The mixture A₃B in a three-dimensional trap, with Coulomb forces

Three bosons A of mass 1 and one particle B of mass 1 move in ℝ³, each with p²/2m + ½mx² (ħ = ω = 1). A pair at distance r has V = 1/r for AA and V = 3/r for AB. E is the ground-state energy.

Bounds, including those on the pairs' levels, are rounded outwards (lower ones down, upper ones up). The gap and its percentage come from the printed numbers.

The total mass is 3 + 1 = 4. Post's identity makes H − 3/2 a sum of pair terms ½wp² + ½kr² + V, with k = mm′/4 and w = (m + m′)²/(4mm′). Bazley's projection certifies their levels.
pair | number | k | w | √(wk) | first order | level ≥
AA | 3 | 1/4 | 1 | 0.5000 | 0.7500 + 0.7979 | 1.4285
AB | 3 | 1/4 | 1 | 0.5000 | 0.7500 + 2.3937 | 2.4193
So E ≥ 1.5 + 3 × 1.4285 + 3 × 2.4193 = 13.0434.

The internal kinetic energy of A₃ can be reshared, since any normalized mix of pᵢ − P/N, pⱼ − P′/N′ and two species' relative momentum is conjugate to r, with P and P′ their total momenta. A share s from N bosons of total mass M gives like pairs w = 4s/M, and n unlike pairs √w = Σ√(s(N − 1)²/Mn) + √((M + M′)²/4MM′n). A gives 0.8 (was 3/4) to AA and 0.2 (was 1/4) to AB (0.26 s to optimize).
pair | w, rounded down | √(wk) | first order | level ≥
AA | 0.8 × 4/3 ≥ 1.0666 | 0.5164 | 0.7746 + 0.7851 | 1.4464
AB | [√(0.2 × 4/9) + √(4/9)]² ≥ 0.93085 | 0.4824 | 0.7236 + 2.4369 | 2.4025
Now E ≥ 1.5 + 3 × 1.4464 + 3 × 2.4025 = 13.0467.

From above take exp(−½Σar²), with a = 0.18 for AA and 0.09 for AB. A pair has ⟨r²⟩ = (3/2)R and ⟨1/r⟩ = 2/√(πR), where R is its resistance in a network of conductances a. Modes within A have stiffness 3 × 0.18 + 1 × 0.09 = 0.63. Energies are rounded up.
pair | R | (3/4)a(1/m + 1/m′) | (3/4)kR | ⟨V⟩ | all such pairs
AA | 2/0.63 ≈ 3.1746 | 0.2700 | 0.5953 | 0.6334 | 4.4961
AB | (2/3)/0.63 + 1/0.2700 ≈ 4.762 | 0.1350 | 0.8929 | 1.5513 | 7.7376
With the centre of mass, E ≤ 13.7337.

So 13.0467 ≤ E ≤ 13.7337. The gap 0.6870 is 10% of the trial state's Σ|⟨V⟩| = 6.55, and resharing gained little. Gaussians of the unrounded widths overshoot the reshared levels by totals of 0.1029 for AA and 0.5649 for AB, leaving 0.0192 for the trial state's extra kinetic energy and rounding.

Scaling every V gives:
V for AB | A's share to AB | Post | reshared | upper
0.6/r | 0.2 | 7.754 | 7.758 | 7.812
12/r | 0.23 | 26.172 | 26.173 | 29.450